Two-mode Dicke model of 20 + 10 qubits

Qubits with Pauli matrices X, Y, Z form groups of N = 20 and 10, and Σₛ sums over group s. They couple to two untruncated modes through q = a + a†, q′ = b + b† and yₛ = ΣₛXᵢ/√Nₛ. In units of a's quantum,
H = a†a + 2.25b†b + 0.25Σ₁Zᵢ + 2Σ₂Zᵢ + 0.6qy₁ + 0.25qy₂ + 0.25q′y₂.
Enclose the ground energy E over all spin sectors, and ⟨q²⟩.

Bounds are rounded outwards (lower ones down, upper ones up), and product states' energies are rounded up. Gaps come from the printed numbers.

With |A|² = A†A, a†a = |a − a†|²/4 + q²/4 − 1/2, so the commuting coordinates x = (q, q′, y₁, y₂) have the potential xᵀKx/4, with K = [1, 0, 1.2, 0.5; 0, 2.25, 0, 0.5; 1.2, 0, 0, 0; 0.5, 0.5, 0, 0]. The qubits' splittings are Δ = 0.5, 4. If each group were an oscillator (Holstein–Primakoff), the squared frequencies would be the eigenvalues of diag(1, 2.25, 0.5, 4)(K + diag(0, 0, 0.5, 4)), so z⁴ − 22.3125z³ + 103.608125z² − 83.225625z − 38.278125 = 0 and z ≈ −0.322, 1.50, 4.87, 16.3. A negative root means that ⟨X⟩ = 0 is unstable at large N, so there is no estimate. A product state with ⟨X⟩ = 0.946, 0.215, and each mode in its best Gaussian state, gives E ≤ −28.5011. Ritz's method on 18480 permutation-symmetric states about it gives E ≤ −28.5396, a gain of C ≈ 0.0385.

From below, subtract |A|²/4 for one operator A on each mode and each qubit, as if the ground state were a Gaussian in x.
For a: A = (a − a†) + 0.963q − 0.0099q′ + 1.2144y₁ + 0.1035y₂. Its commutator leaves (0.963 − 1)/2 = −0.0185.
For b: A = 1.5(b − b†) − 0.0149q + 1.4916q′ + 0.0145y₁ + 0.1226y₂. Its commutator leaves (2.2374 − 2.25)/2 = −0.0063.
For a qubit of group 1: A = −icY + 1.2398(X − y₁/√20) + (0.1803q + 0.0014q′ + 0.2398y₁ − 0.0048y₂)/√20. Its own X has the weight 1.2398 + (0.2398 − 1.2398)/20 = 1.1898, so c = 0.5/1.1898 ≈ 0.42024 makes the commutator supply 0.25Z. In the sum over the group, Σ(X − y/√N)² = N − y² and its cross terms cancel, so the group costs 20(c² + 1.2398²)/4 ≤ 8.5686.
For a qubit of group 2: A = −icY + 2.0251(X − y₂/√10) + (0.1997q + 0.1576q′ − 0.0626y₁ + 2.0185y₂)/√10. Its own X has the weight 2.0251 + (2.0185 − 2.0251)/10 = 2.02444, so c = 4/2.02444 ≈ 1.975855, and the cost is 10(c² + 2.0251²)/4 ≤ 20.0126.
Let W's rows be the linear forms in x that end each A. What is left of K is
K + diag(0, 0, 1.2398², 2.0251²) − WᵀW = [0.00002081, 0.0000334, 0.00001413, −0.00007277; 0.0000334, 0.00019171, −0.0000756, 0.00004561; 0.00001413, −0.0000756, 0.00070363, 0.00004104; −0.00007277, 0.00004561, 0.00004104, 0.00092171].
That is positive semidefinite, with the nonzero pivots 2.1e-5, 1.4e-4, 6.2e-4, 4.1e-4, so E ≥ −0.0185 − 0.0063 − 8.5686 − 20.0126 = −28.606.

With more digits, and with parts of W left out:
restriction | lower bound | gap/C | time
no x in the modes' A (adiabatic) | −30.127 | 41 | 10 ms
W diagonal | −30.415 | 49 | 10 ms
no q or q′ in the qubits' A | −28.677 | 3.6 | 10 ms
no y in the modes' A | −29.008 | 12 | 10 ms
no restriction | −28.6022 | 1.6 | 10 ms

Re-optimized squares give H + 0.05q² ≥ −27.3908 and H − 0.01q² ≥ −28.9171. Subtracting E ≤ −28.5396 and dividing shows 22.976 ≤ ⟨q²⟩ ≤ 37.75 in the ground state, where a's vacuum has 1.

With one thing changed, and C taken afresh in each row:
change | product state's ⟨X⟩ | its energy | oscillator estimate | E | gap/C
mode–qubit couplings × 0.25 | 0, 0 | −25.0000000 | −25.0173765 | [−25.0173351, −25.0173266] | 4.9e-4
× 0.5 | 0, 0 | −25.00000 | −25.09058 | [−25.08820, −25.08745] | 0.0086
× 0.75 | 0.803, 0.1 | −25.687 | unstable | [−25.831, −25.750] | 1.3
× 1.5 | 0.991, 0.498 | −39.137 | unstable | [−39.217, −39.176] | 1.1
× 2 | 0.997, 0.745 | −56.965 | unstable | [−57.043, −56.998] | 1.4
each N × 4 | 0.946, 0.215 | −114.004 | unstable | [−114.103, −114.042] | 1.6
each N × 20 | 0.946, 0.215 | −570.023 | unstable | [−570.121, −570.061] | 1.6